Ground state of 14 particles with the logarithmic repulsion −ln r on an open cylinder

14 identical classical particles lie on the cylinder ρ = 1, 0 ≤ z ≤ 2 (ρ is the distance from the z axis). Each of the 91 pairs adds v = −ln r, with r the straight-line distance. Enclose the lowest energy E₀ over all configurations.

Bounds, including the cost of any other n, are rounded outwards (lower ones down, upper ones up). Gaps come from the printed bounds.

The tangent in r² at r = 2.08 gives v ≥ −0.23237 − 0.11557r² (rounded outwards). All points lie in a ball of squared radius 2, so Σ_pairs r² ≤ 392, and E₀ ≥ −66.45. A regular 14-gon at ρ = 1 has the distances 0.445, 0.868, 1.247, 1.564, 1.802, 1.95, 2. Unrounded, they give v = 0.810, 0.142, −0.221, −0.447, −0.589, −0.668, −0.693, so E₀ ≤ −18.4.

The best of 600 numerical descents (point group D7d), with its particles grouped by place on the meridian, and with distances and energies from the unrounded positions:
particles | ρ | z | azimuths φ (°) | nearest r | Σv within
7 | 1 | 0 | 0 51 103 154 206 257 309 | 0.868 | −6.810686
7 | 1 | 2 | 26 77 129 180 231 283 334 | 0.868 | −6.810686
Pairs between rows add −43.187336. The total, verified and rounded up, gives E₀ ≤ −56.80870.

Let K(x, x′) = Σ_m K_m(s, s′) cos m(φ − φ′), s being the place on the meridian. If each K_m is a positive semidefinite form in a few functions of s, then Σ_ij K, with i = j included, is a sum of squares. Subtracting it and sharing the one-body terms among the pairs gives E₀ ≥ 91 min [v − 2K(x, x′) + W(x) + W(x′)] with W = −K(x, x)/13. With functions adapted to the trial configuration above, a semidefinite program picks K at sampled positions, and the minimum is then bounded rigorously on small cells that cover all positions. Its dual, the relaxed optimum, is a pair distribution that no configuration need have. The table gives its (uncertified) particle count and mean z in zones cut midway between the rows above. Gaps are relative to 14a|v′(a)| = 14.0, with a = 0.868 the median nearest distance.
functions for m = 0, 1, … | relaxed optimum | lower bound | gap | seconds
3 2 1 | 7 at ≈0, 7 at 2 | −60.56 | 27% | 4.0
4 3 2 2 | 7 at ≈0, 7 at 2 | −57.233 | 3.0% | 4.1
5 4 4 3 2 2 | 7 at ≈0, 7 at 2 | −56.80944 | 0.0053% | 4.3

A harmonic costs nothing on a thin ring where its own sum vanishes. On the trial's first row of 7, the unrounded angles give Σ_ij cos m(φ − φ′) = 0 for m = 1 to 5. Most of the best kernel's gap of 0.00074 is lost in passing from sampled positions to whole cells.

The number n of particles with z < 1 is 7 in the trial and 7 in the best kernel's relaxed optimum. Once n is fixed, pairs with two, one or no particles there can have separate minima. For n = 7 a new kernel gives 21 × (−0.62350337) + 49 × (−0.62494123) + 21 × (−0.62350652) ≥ −56.80933. One more kernel is made for n = 0 to 6 together and one for n = 8 to 14 together (14 s in all), and each n takes the best bound from any kernel, the earlier ones included:
n | E, at least
0 to 4 | −53.10103
5 | −54.50785
6 | −56.03156
7 | −56.80933
8 | −56.03731
9 | −54.50329
10 to 14 | −53.06693
Every ground state thus has n = 7, and any other n costs at least 0.77 more. In all, −56.80933 ≤ E₀ ≤ −56.80870, a gap of 0.0045% against the tangent's 69%.